An exciton on an ionized donor in a cavity of radius 6: a lower bound from the local energy, built term by term

Particles 1 and 2 move with masses 1 and 1 and charges −1 and 1, around a fixed particle 3 of charge 1. The distances of 1 and 2 from 3 are a and b, and from each other u. Throughout, ∇² stands for Σ∇ᵢ²/mᵢ and ∇f·∇g for Σ∇ᵢf·∇ᵢg/mᵢ, summed over the moving particles. A hard wall confines them to a ≤ 6 and b ≤ 6. E is the ground-state energy. In units with ħ = 1, in which the Coulomb energy of unit charges at unit distance is 1,
  H = −∇²/2 + V, with V = −1/a + 1/b − 1/u.
A large variational calculation gives E ≈ −0.365800 (computed). The task is to prove a lower bound without a basis set.

The configurations are |a − b| ≤ u ≤ a + b, with a ≤ 6 and b ≤ 6. The cosines of the triangle's angles at 1, 2 and 3 are c₁ = (a² + u² − b²)/(2au), c₂ = (b² + u² − a²)/(2bu) and c = (a² + b² − u²)/(2ab). The lowest state is unique and has no nodes, so it is a function of a, b and u. With Δ = ∇²,
  |∇a|² = 1, |∇b|² = 1, |∇u|² = 2, ∇a·∇b = 0, ∇a·∇u = c₁, ∇b·∇u = c₂, Δa = 2/a, Δb = 2/b, Δu = 4/u.

The local energy of φ = exp(−S) is
  W = Hφ/φ = V + ΔS/2 − |∇S|²/2.
For any state ψ of this form, integration by parts gives ⟨ψ|H − W|ψ⟩ = ∫|∇ψ − ψ∇φ/φ|²/2 ≥ 0, so E ≥ inf W (Barta's inequality). Here S must be finite inside the region. It may have cusps, but no kink across a surface, which would add a delta function to W. W is concave in the coefficients of S, so optimizing them is a convex problem with one constraint for each configuration, and only a few constraints are active. Adding a multiple of f to S changes W at the rate Δf/2 − ∇S·∇f. It can raise the best bound by at most its coefficient times the sum of these rates, weighted by the active constraints' Lagrange multipliers. Limits are for ε → 0⁺. Where W diverges, the constraint is that its leading coefficient is not negative, and the rates are those of that coefficient. The rates use the printed coefficients. Multipliers and optimized values are only computed. The multipliers add up to 1, apart from those where W diverges, and negligible ones are left out. “Proved” means that W ≥ the bound, with its denominators cleared, was verified rigorously for all configurations by Bernstein subdivision. Proved bounds are rounded down, and the gaps and their percentages come from the bounds and E as printed.

Start with S = αa + βb + γu + δ ln(36 − a²) + η ln(36 − b²), for which
  W = (α − 1)/a + (β + 1)/b + (2γ − 1)/u − γ² − 3δ/(36 − a²) − 2δa²/(36 − a²)² − 3η/(36 − b²) − 2ηb²/(36 − b²)² − (α − 2δa/(36 − a²))²/2 − (β − 2ηb/(36 − b²))²/2 − γc₁(α − 2δa/(36 − a²)) − γc₂(β − 2ηb/(36 − b²)).
With η = −1, δ = 0, γ = 0.5, β = −0.3 and α = 1, E ≥ −0.94 is proved, which leaves a gap of 0.57 to the computed E.
At the optimum, the active constraints are:
  (1) a = 5.38, b = 4.76, u = 10.14 (in line on opposite sides of 3): multiplier 0.58
  (2) a = 5.4, b = 2.7, u = 2.7 (in line on the same side of 3): multiplier 0.42
  (3) a = 6 − ε, b = 1 − ε, u = 5 (particle 1 at the wall, in line on the same side of 3): ε²W → −δ²/2 − δ/2, multiplier 1.4
  (4) a = ε, b = 1 + ε, u = 1 (particle 1 at 3, in line on the same side of 3): εW → α − 1, multiplier 1.3
  (5) a = 1, b = 1, u = ε (particles 1 and 2 together): εW → 2γ − 1, multiplier 0.93
Constraint (1) lies on a = b + ℓ, u = 2b + ℓ for some ℓ, where
  W = (β + 1)/b + (2γ − 1)/(2b + ℓ) − 3η/(36 − b²) − 2ηb²/(36 − b²)² − 3δ/((6 + b + ℓ)(6 − b − ℓ)) − 2δ(b + ℓ)²/((6 + b + ℓ)²(6 − b − ℓ)²) + (α − 1)/(b + ℓ) − (α + γ − 2δ(b + ℓ)/((6 + b + ℓ)(6 − b − ℓ)))²/2 − (β + γ − 2ηb/(36 − b²))²/2.

Each new term comes from a scan of simple ones, with constants sized from the variational wave function. Every candidate in turn is added, with all the coefficients roughly optimized, and one is picked by how much of the gap it closes, with a penalty for a long Δf. The other candidates shown are sampled afterwards, favouring those that gain, but leaving out any that beat it or nearly tie. Pairs of the candidates shown are tried too, though some may be skipped. A pair is kept only if it looks clearly better than those tried that include the term picked and have no tiny coefficient. The search also tries dropping a term that it added earlier, or changing any constant in it. These tries are reported only when they are adopted.

Round 1. About 170 candidates are tried for a term ζf, including these:
  f = ln(2 + b + u), Δf = 2/(b(2 + b + u)) + 4/(u(2 + b + u)) − (3 + 2c₂)/(2 + b + u)².
  f = ln(20 + a² + u²), Δf = 2(180 + 5a² + 2b² + 3u²)/(20 + a² + u²)².
  f = ln(30 + b²), Δf = 6/(30 + b²) − 4b²/(30 + b²)².
  f = ab/(10 + a + b + u), Δf = 2a/(b(10 + a + b + u)) + 2b/(a(10 + a + b + u)) − 2a(2 + c₂)/(10 + a + b + u)² − 4ab/(u(10 + a + b + u)²) − 2b(2 + c₁)/(10 + a + b + u)² + 4ab(2 + c₁ + c₂)/(10 + a + b + u)³.
  f = ab/(20 + a + b + u), Δf = 2a/(b(20 + a + b + u)) + 2b/(a(20 + a + b + u)) − 2a(2 + c₂)/(20 + a + b + u)² − 4ab/(u(20 + a + b + u)²) − 2b(2 + c₁)/(20 + a + b + u)² + 4ab(2 + c₁ + c₂)/(20 + a + b + u)³.
With all the coefficients optimized again:
  f | rates at (1), (2), (3), (4), (5) | weighted sum | best ζ | bound
  ln(2 + b + u) | −0.18, −0.062, 0, 0, 0.67 | 0.49 | 1.3 | −0.88
  ln(20 + a² + u²) | −0.40, −0.38, 0, 0, 0 | −0.39 | −2.2 | −0.54
  ln(30 + b²) | −0.125, 0.159, 0, 0, 0 | −0.0057 | −1.8 | −0.92
  ab/(10 + a + b + u) | −0.23, 0.14, 0, 0.083, −0.014 | 0.020 | no gain (meaning under about 1% of what is left to gain)
  ab/(20 + a + b + u) | −0.19, 0.079, 0, 0.045, −0.0041 | −0.022 | no gain
Keep ln(20 + a² + u²), so that S = αa + βb + γu + δ ln(36 − a²) + η ln(36 − b²) + ζ ln(20 + a² + u²).
With ζ = −2.2, η = −0.8, δ = −0.02, γ = 0.56, β = 0.03 and α = 1.09, E ≥ −0.543 is proved, which leaves a gap of 0.18.
At the optimum, the active constraints are:
  (1) a = 0.8, b = 2.39, u = 2.22 (68° apart as seen from 3): multiplier 0.42
  (2) a = 5.48, b = 4.96, u = 10.44 (in line on opposite sides of 3): multiplier 0.25
  (3) a = 0.4, b = 1.9, u = 2.3 (in line on opposite sides of 3): multiplier 0.18
  (4) a = 2.46, b = 2, u = 0.46 (in line on the same side of 3): multiplier 0.15

Round 2. About 170 candidates are tried for a term κf, including these:
  f = a²/(b + u), Δf = 6/(b + u) − 2a²/(b(b + u)²) − 4a²/(u(b + u)²) − 4ac₁/(b + u)² + 2a²(3 + 2c₂)/(b + u)³.
  f = au/(a + u), Δf = 2(2a⁴ + a³u − ab²u + au³ + u⁴)/(au(a + u)³).
  f = (u − a)/(10 + a + u), Δf = −2/(a(10 + a + u)) + 4/(u(10 + a + u)) − 2(u − a)/(a(10 + a + u)²) − 4(u − a)/(u(10 + a + u)²) − 2/(10 + a + u)² + 2(3 + 2c₁)(u − a)/(10 + a + u)³.
  f = b³, Δf = 12b.
  f = (a² − b²)², Δf = 8a² + 8b².
With all the coefficients optimized again:
  f | rates at (1), (2), (3), (4) | weighted sum | best κ | bound
  a²/(b + u) | 0.34, −0.34, 0.46, −5.2 | −0.64 | −0.066 | −0.515
  au/(a + u) | −0.036, −0.71, 0.75, 1.6 | 0.18 | 0.31 | −0.491
  (u − a)/(10 + a + u) | −0.000059, −0.015, −0.16, 0.29 | 0.011 | 2.2 | −0.522
  b³ | 8.8, −44, 8.3, 16 | −3.4 | −0.0023 | −0.531
  (a² − b²)² | 25, 180, 14, 11 | 60 | 0.00036 | −0.520
Keep au/(a + u), so that S = αa + βb + γu + δ ln(36 − a²) + η ln(36 − b²) + ζ ln(20 + a² + u²) + κau/(a + u).
With κ = 0.3, ζ = −1, η = −0.9, δ = 0, γ = 0.338, β = 0.004 and α = 0.86, E ≥ −0.496 is proved, which leaves a gap of 0.13.
At the optimum, the active constraints are:
  (1) a = 0.87, b = 2.19, u = 1.66 (43° apart as seen from 3): multiplier 0.394
  (2) a = 0.7, b = 3.2, u = 3.9 (in line on opposite sides of 3): multiplier 0.35
  (3) a = 2.83, b = 2.2, u = 0.63 (in line on the same side of 3): multiplier 0.13
  (4) a = 5.4, b = 4.9, u = 10.3 (in line on opposite sides of 3): multiplier 0.12
  (5) a = 4.9, b = 5.7, u = 0.8 (in line on the same side of 3): multiplier 0.006

Round 3. About 170 candidates are tried for a term νf, including these:
  f = ln(20 + (u − a)²), Δf = −4(u − a)/(a(20 + (u − a)²)) + 8(u − a)/(u(20 + (u − a)²)) + 2(3 − 2c₁)/(20 + (u − a)²) + 4(2c₁ − 3)(u − a)²/(20 + (u − a)²)².
  f = (a − b)²/(10 + u), Δf = 4(a − b)/(a(10 + u)) − 4(a − b)/(b(10 + u)) + 4/(10 + u) − 4(a − b)²/(u(10 + u)²) + 4(a − b)(c₂ − c₁)/(10 + u)² + 4(a − b)²/(10 + u)³.
  f = (u − a)²/(1 + b), Δf = −4(u − a)/(a(1 + b)) + 8(u − a)/(u(1 + b)) + 2(3 − 2c₁)/(1 + b) − 2(u − a)²/(b(1 + b)²) − 4c₂(u − a)/(1 + b)² + 2(u − a)²/(1 + b)³.
  f = (a − b)²/(3 + u), Δf = 4(a − b)/(a(3 + u)) − 4(a − b)/(b(3 + u)) + 4/(3 + u) − 4(a − b)²/(u(3 + u)²) + 4(a − b)(c₂ − c₁)/(3 + u)² + 4(a − b)²/(3 + u)³.
  f = (a − b)²/(2 + a + b)², Δf = 4(a − b)/(a(2 + a + b)²) − 4(a − b)/(b(2 + a + b)²) + 4/(2 + a + b)² − 4(a − b)²/(a(2 + a + b)³) − 4(a − b)²/(b(2 + a + b)³) + 12(a − b)²/(2 + a + b)⁴.
With all the coefficients optimized again:
  f | rates at (1), (2), (3), (4), (5) | weighted sum | best ν | bound
  ln(20 + (u − a)²) | 0.23, −0.26, −0.41, −0.22, 0.21 | −0.079 | −0.41 | −0.465
  (a − b)²/(10 + u) | 0.082, 0.071, −0.032, 0.090, −0.33 | 0.062 | 0.12 | −0.488
  (u − a)²/(1 + b) | 1.4, −1.9, −3.7, −1.1, 3.3 | −0.71 | −0.052 | −0.463
  (a − b)²/(3 + u) | 0.084, 0.24, −0.24, 0.14, −1.0 | 0.097 | no gain
  (a − b)²/(2 + a + b)² | 0.059, 0.031, −0.00011, 0.012, −0.019 | 0.035 | 0.22 | −0.487
Keep (u − a)²/(1 + b), so that S = αa + βb + γu + δ ln(36 − a²) + η ln(36 − b²) + ζ ln(20 + a² + u²) + κau/(a + u) + ν(u − a)²/(1 + b).
With ν = −0.05, κ = 0.17, ζ = −0.65, η = −0.9, δ = −0.02, γ = 0.337, β = −0.03 and α = 0.88, E ≥ −0.466 is proved, which leaves a gap of 0.10.
At the optimum, the active constraints are:
  (1) a = 0.84, b = 2.53, u = 2.57 (83° apart as seen from 3): multiplier 0.722
  (2) a = 1, b = 3.7, u = 4.7 (in line on opposite sides of 3): multiplier 0.15
  (3) a = 5.32, b = 4.59, u = 9.91 (in line on opposite sides of 3): multiplier 0.11
  (4) a = 2.8, b = 2.2, u = 0.6 (in line on the same side of 3): multiplier 0.01
  (5) a = 5.09, b = 5.73, u = 0.64 (in line on the same side of 3): multiplier 0.008
  (6) a = ε, b = 1.18ε, u = 0.18ε (both at 3, in line on the same side of 3): the coefficient of 1/ε in W, multiplier 0.024

Round 4. About 170 candidates are tried for a term τf, including these:
  f = ab/(20 + a + b + u).
  f = ab/(10 + a + b + u).
  f = b²/(10 + a + b + u), Δf = 6/(10 + a + b + u) − 2b²/(a(10 + a + b + u)²) − 4b²/(u(10 + a + b + u)²) − 2b(3 + 2c₂)/(10 + a + b + u)² + 4b²(2 + c₁ + c₂)/(10 + a + b + u)³.
  f = ab/(a + b + u), Δf = 2a/(b(a + b + u)) + 2b/(a(a + b + u)) − 2a(2 + c₂)/(a + b + u)² − 4ab/(u(a + b + u)²) − 2b(2 + c₁)/(a + b + u)² + 4ab(2 + c₁ + c₂)/(a + b + u)³.
With all the coefficients optimized again:
  f | rates at (1), (2), (3), (4), (5), (6) | weighted sum | best τ | bound
  ab/(20 + a + b + u) | 0.012, −0.030, −0.15, −0.0026, −0.46, 0 | −0.016 | −1.1 | −0.452
  ab/(10 + a + b + u) | 0.013, −0.046, −0.17, −0.025, −0.60, 0 | −0.021 | −0.78 | −0.451
  b²/(10 + a + b + u) | 0.055, 0.024, −0.065, 0.27, −1.6, 0 | 0.026 | 1.6 | −0.435
  ab/(a + b + u) | −0.0060, −0.091, −0.20, −0.26, −0.69, −1.9 | −0.094 | −0.12 | −0.453
Keep b²/(10 + a + b + u), so that S = αa + βb + γu + δ ln(36 − a²) + η ln(36 − b²) + ζ ln(20 + a² + u²) + κau/(a + u) + ν(u − a)²/(1 + b) + τb²/(10 + a + b + u).
With τ = 1.6, ν = −0.09, κ = 0.09, ζ = −0.58, η = −0.63, δ = −0.01, γ = 0.426, β = −0.54 and α = 0.91, E ≥ −0.438 is proved, which leaves a gap of 0.072.
At the optimum, the active constraints are:
  (1) a = 0.77, b = 2.49, u = 2.64 (93° apart as seen from 3): multiplier 0.675
  (2) a = 5.39, b = 4.02, u = 9.41 (in line on opposite sides of 3): multiplier 0.23
  (3) a = 4.59, b = 5.31, u = 0.72 (in line on the same side of 3): multiplier 0.09
  (4) a = 5.5, b = 1.7, u = 3.8 (in line on the same side of 3): multiplier 0.005
  (5) a = ε, b = 1.37ε, u = 0.37ε (both at 3, in line on the same side of 3): the coefficient of 1/ε in W, multiplier 0.037
  (6) a = ε², b = ε + ε², u = ε (both at 3, in line on the same side of 3): ε²W → α + κ − 1, multiplier 0.034

Round 5. About 160 candidates are tried for a term ξf, including these:
  f = a³, Δf = 12a.
  f = (b − u)²/(20 + b + u)², Δf = 4(b − u)/(b(20 + b + u)²) − 8(b − u)/(u(20 + b + u)²) + 2(3 − 2c₂)/(20 + b + u)² − 4(b − u)²/(b(20 + b + u)³) − 8(b − u)²/(u(20 + b + u)³) + 8(b − u)/(20 + b + u)³ + 6(3 + 2c₂)(b − u)²/(20 + b + u)⁴.
  f = (b − u)²/(5 + b + u)², Δf = 4(b − u)/(b(5 + b + u)²) − 8(b − u)/(u(5 + b + u)²) + 2(3 − 2c₂)/(5 + b + u)² − 4(b − u)²/(b(5 + b + u)³) − 8(b − u)²/(u(5 + b + u)³) + 8(b − u)/(5 + b + u)³ + 6(3 + 2c₂)(b − u)²/(5 + b + u)⁴.
  f = (a² − b²)/(3 + u), Δf = −4(6 + u)(a² − b²)/(u(3 + u)³).
With all the coefficients optimized again:
  f | rates at (1), (2), (3), (4), (5), (6) | weighted sum | best ξ | bound
  a³ | 2.8, −73, 21, −77, 0, 0 | −13 | −0.0060 | −0.422
  (b − u)²/(20 + b + u)² | 0.0016, −0.0091, −0.033, −0.0098, 0, 0 | −0.0040 | −2.2 | −0.431
  (b − u)²/(5 + b + u)² | 0.0096, −0.022, −0.16, −0.061, 0, 0 | −0.013 | −0.22 | −0.434
  (a² − b²)/(3 + u) | −0.012, −0.70, 6.0, −1.6, 0, 0 | 0.36 | 0.041 | −0.427
Keep a³, so that S = αa + βb + γu + δ ln(36 − a²) + η ln(36 − b²) + ζ ln(20 + a² + u²) + κau/(a + u) + ν(u − a)²/(1 + b) + τb²/(10 + a + b + u) + ξa³.
With ξ = −0.006, τ = 1.4, ν = −0.07, κ = 0.1, ζ = −0.65, η = −0.74, δ = −0.8, γ = 0.414, β = −0.47 and α = 0.9, E ≥ −0.425 is proved, which leaves a gap of 0.059.
At the optimum, the active constraints are:
  (1) a = 0.99, b = 3.15, u = 3.32 (91° apart as seen from 3): multiplier 0.78
  (2) a = 4, b = 5.2, u = 1.2 (in line on the same side of 3): multiplier 0.1
  (3) a = 2.08, b = 1.37, u = 0.71 (in line on the same side of 3): multiplier 0.09
  (4) a = 5.3, b = 4.1, u = 9.4 (in line on opposite sides of 3): multiplier 0.03
  (5) a = ε², b = ε + ε², u = ε + 2ε² (both at 3, in line on opposite sides of 3): ε²W → α + κ − 1, multiplier 0.12
  (6) a = ε, b = 1.45ε, u = 0.45ε (both at 3, in line on the same side of 3): the coefficient of 1/ε in W, multiplier 0.019

Round 6. About 160 candidates are tried for a term θf, including these:
  f = au/(2 + a + u)², Δf = 4a/(u(2 + a + u)²) + 2u/(a(2 + a + u)²) + 2c₁/(2 + a + u)² − 4a(4 + c₁)/(2 + a + u)³ − 4u(2 + c₁)/(2 + a + u)³ + 6au(3 + 2c₁)/(2 + a + u)⁴.
  f = au/(5 + a + u), Δf = 4a/(u(5 + a + u)) + 2u/(a(5 + a + u)) + 2c₁/(5 + a + u) − 2a(4 + c₁)/(5 + a + u)² − 2u(2 + c₁)/(5 + a + u)² + 2au(3 + 2c₁)/(5 + a + u)³.
  f = b²u², Δf = 12b² + 6u² + 8buc₂.
  f = au/(2 + a + u), Δf = 4a/(u(2 + a + u)) + 2u/(a(2 + a + u)) + 2c₁/(2 + a + u) − 2a(4 + c₁)/(2 + a + u)² − 2u(2 + c₁)/(2 + a + u)² + 2au(3 + 2c₁)/(2 + a + u)³.
  f = b/(2 + a + u), Δf = 2/(b(2 + a + u)) − 2b/(a(2 + a + u)²) − 4b/(u(2 + a + u)²) − 2c₂/(2 + a + u)² + 2b(3 + 2c₁)/(2 + a + u)³.
  f = (u − a)²/(3 + b), Δf = −4(u − a)/(a(3 + b)) + 8(u − a)/(u(3 + b)) + 2(3 − 2c₁)/(3 + b) − 2(u − a)²/(b(3 + b)²) − 4c₂(u − a)/(3 + b)² + 2(u − a)²/(3 + b)³.
With all the coefficients optimized again:
  f | rates at (1), (2), (3), (4), (5), (6) | weighted sum | best θ | bound
  au/(2 + a + u)² | −0.023, −0.011, 0.0042, −0.016, 0, 0 | −0.019 | −0.77 | −0.410
  au/(5 + a + u) | −0.049, 0.034, 0.20, −0.83, 0, 0 | −0.042 | −0.12 | −0.418
  b²u² | 55, 93, 4.8, −510, 0, 0 | 37 | 0.000038 | −0.421
  au/(2 + a + u) | −0.094, 0.019, 0.23, −0.88, 0, 0 | −0.077 | −0.13 | −0.416
  b/(2 + a + u) | 0.036, −0.23, 0.38, 0.040, 0, 0.34 | 0.047 | 0.32 | −0.412
  (u − a)²/(3 + b) | 0.15, 0.53, −1.1, −0.40, 0, 0 | 0.059 | 0.080 | −0.418
Keep au/(2 + a + u)², so that S = αa + βb + γu + δ ln(36 − a²) + η ln(36 − b²) + ζ ln(20 + a² + u²) + κau/(a + u) + ν(u − a)²/(1 + b) + τb²/(10 + a + b + u) + ξa³ + θau/(2 + a + u)².
With θ = −0.8, ξ = −0.006, τ = 1.5, ν = −0.1, κ = 0.1, ζ = −0.58, η = −0.74, δ = −0.76, γ = 0.432, β = −0.533 and α = 0.916, E ≥ −0.413 is proved, which leaves a gap of 0.047.

In all, S = 0.916a − 0.533b + 0.432u − 0.76 ln(36 − a²) − 0.74 ln(36 − b²) − 0.58 ln(20 + a² + u²) + 0.1au/(a + u) − 0.1(u − a)²/(1 + b) + 1.5b²/(10 + a + b + u) − 0.006a³ − 0.8au/(2 + a + u)²
gives E ≥ −0.413. The gap is 8.2% of the first one. Optimized, all the terms give −0.410, and leaving out one that was added earlier would give:
  without ln(20 + a² + u²): −0.494
  without au/(a + u): −0.421
  without (u − a)²/(1 + b): −0.455
  without b²/(10 + a + b + u): −0.445
  without a³: −0.434